Moment bounds for a ligand-bridged chain of ions of spin 1/2, 1 and 1/2

The cluster has six orbitals and eight electrons, with model parameters in eV:
- ions A and C: orbital d₁ at ε = 2; U = 3
- ligands L and M: orbital p at ε = 0; no interaction
- ion B: orbitals d₁ and d₂ at ε = 0; U = 3, J = 0.5
Each atom has Σ εᵢnᵢ + U Σ nᵢ↑nᵢ↓, plus Kanamori's (U − 5J/2)nᵢnⱼ − 2J Sᵢ·Sⱼ + J(c†ᵢ↑c†ᵢ↓cⱼ↓cⱼ↑ + h.c.) for each pair of its orbitals. The hopping −t Σσ (c†ᵢσ cⱼσ + h.c.) has t = 0.6 for A(d₁)–L(p), B(d₁)–L(p), B(d₁)–M(p) and C(d₁)–M(p).

E(S) is this finite model's lowest energy with total spin S, measured from 5.5 eV, the rounded minimum without hopping. Do high-degree operators on single atoms or bilinears between atoms give the better lower bound?

Bounds are rounded outwards (lower ones down, upper ones up). Gaps and percentages come from the printed numbers, and those marked ≤ are rounded up.

Writing n(s) for n electrons with spin s, the interacting atoms have these lowest energies at and near their fillings:
- A and C: 0(0) at 0; 1(1/2) at 2; 2(0) at 7
- B: 1(1/2) at 0; 2(0) at 2.5; 2(1) at 1.5; 3(1/2) at 6.5

Without hopping, a lowest state has 1(1/2) on A, 2(0) on L, 2(1) on B, 2(0) on M and 1(1/2) on C, at 2 + 1.5 + 2. With it, numerical eigenvectors give E(0) ≤ −0.29311, E(1) ≤ −0.28827 and E(2) ≤ −0.27838. For certified lower bounds we minimize ⟨H⟩ over symmetric moments that make ⟨X†Y⟩ positive semidefinite for X and Y in one list for the whole cluster, in a state annihilated by Σnᵢ − 8, by the total Sᶻ − S and S⁺, and by operators that lead to an impossible sector. The list always has 1, c, c† and the bilinears within each atom.

One route adds the bilinears between atoms, which gives the D, Q and G conditions. The other makes each interacting atom's density matrix positive, and adds the spin-½ parts of its cubic operators c†cc and quintic ones c†c†ccc, with adjoints, in which just one orbital, a hopping one, appears an odd number of times. For example, with B's orbitals numbered in order, the commutator of c₁↑ with that atom's energy is 3n₁↓c₁↑ + 1.5n₂↑c₁↑ + 2n₂↓c₁↑ − 0.5S⁻₂c₁↓ + 0.5c†₁↓c₂↓c₂↑. Spin dressing adds Sᶻc↑ + S⁻c↓, with an ion's spin and another atom's hopping electron.

constraints | moments for each S | seconds | E(0) ≥ | E(1) ≥ | E(2) ≥ | gap/|E(0)|
atomic density matrices | 44, 81, 81 | 0.2 | −0.484 | −0.437 | −0.27839 | 65%
those + cubic | 61, 115, 115 | 0.4 | −0.2980 | −0.2955 | −0.27839 | 1.7%
those + cubic + quintic | 73, 139, 139 | 0.5 | −0.2979 | −0.2951 | −0.27839 | 1.6%
DQG | 135, 314, 314 | 0.8 | −0.29362 | −0.28828 | −0.27839 | 0.17%
DQG + atomic density matrices | 138, 319, 319 | 1.8 | −0.29362 | −0.28828 | −0.27839 | 0.17%
both routes | 155, 353, 353 | 1.9 | −0.29335 | −0.28828 | −0.27839 | 0.082%
both + spin dressing | 225, 506, 506 | 3.1 | −0.29318 | −0.28828 | −0.27839 | 0.024%

For the singlet, which hopping takes down to −0.293 eV, the atomic route leaves 9.4 times the gap that DQG does. The trial states put the triplet 4.84 meV above the singlet, and the table proves at least 4.83 meV. These are some uncertified optimal moments for S = 0, each rounded on its own, where a hop is Σσ (c†c + h.c.).

mean of | first row | with cubic | DQG | last row | trial state, symmetrized
electrons in A(d₁) | 1.000 | 1.016 | 1.015 | 1.015 | 1.015
electrons in L(p) | 1.953 | 1.969 | 1.970 | 1.971 | 1.971
electrons in B(d₁) | 1.000 | 1.029 | 1.029 | 1.029 | 1.029
electrons in B(d₂) | 1.093 | 1.000 | 1.000 | 1.000 | 1.000
spin squared on A | 0.750 | 0.736 | 0.738 | 0.738 | 0.738
spin squared on B | 1.883 | 1.960 | 1.960 | 1.960 | 1.960
hop A(d₁)–L(p) | 0.397 | 0.258 | 0.252 | 0.252 | 0.251
hop L(p)–B(d₁) | 0.395 | 0.254 | 0.246 | 0.245 | 0.245
spin product of A and B | −0.909 | −0.960 | −0.969 | −0.969 | −0.969

Scaling every hopping changes the comparison as follows, leaving out S = 2 (within 1 meV throughout).

S | factor | E(S) ≤ | with cubic | gap | DQG | gap
0 | 0.25 | −0.018021 | −0.018045 | 0.13% | −0.018024 | ≤0.02%
0 | 0.5 | −0.072336 | −0.07267 | 0.46% | −0.072372 | 0.050%
0 | 2 | −1.2142 | −1.2736 | 4.9% | −1.2195 | 0.44%
0 | 4 | −4.8276 | −5.258 | 8.9% | −4.8595 | 0.66%
1 | 0.25 | −0.018000 | −0.018036 | 0.20% | −0.018001 | ≤0.01%
1 | 0.5 | −0.072013 | −0.07254 | 0.73% | −0.072014 | ≤0.01%
1 | 2 | −1.16343 | −1.2408 | 6.7% | −1.16344 | ≤0.01%
1 | 4 | −4.66993 | −4.839 | 3.6% | −4.66995 | ≤0.01%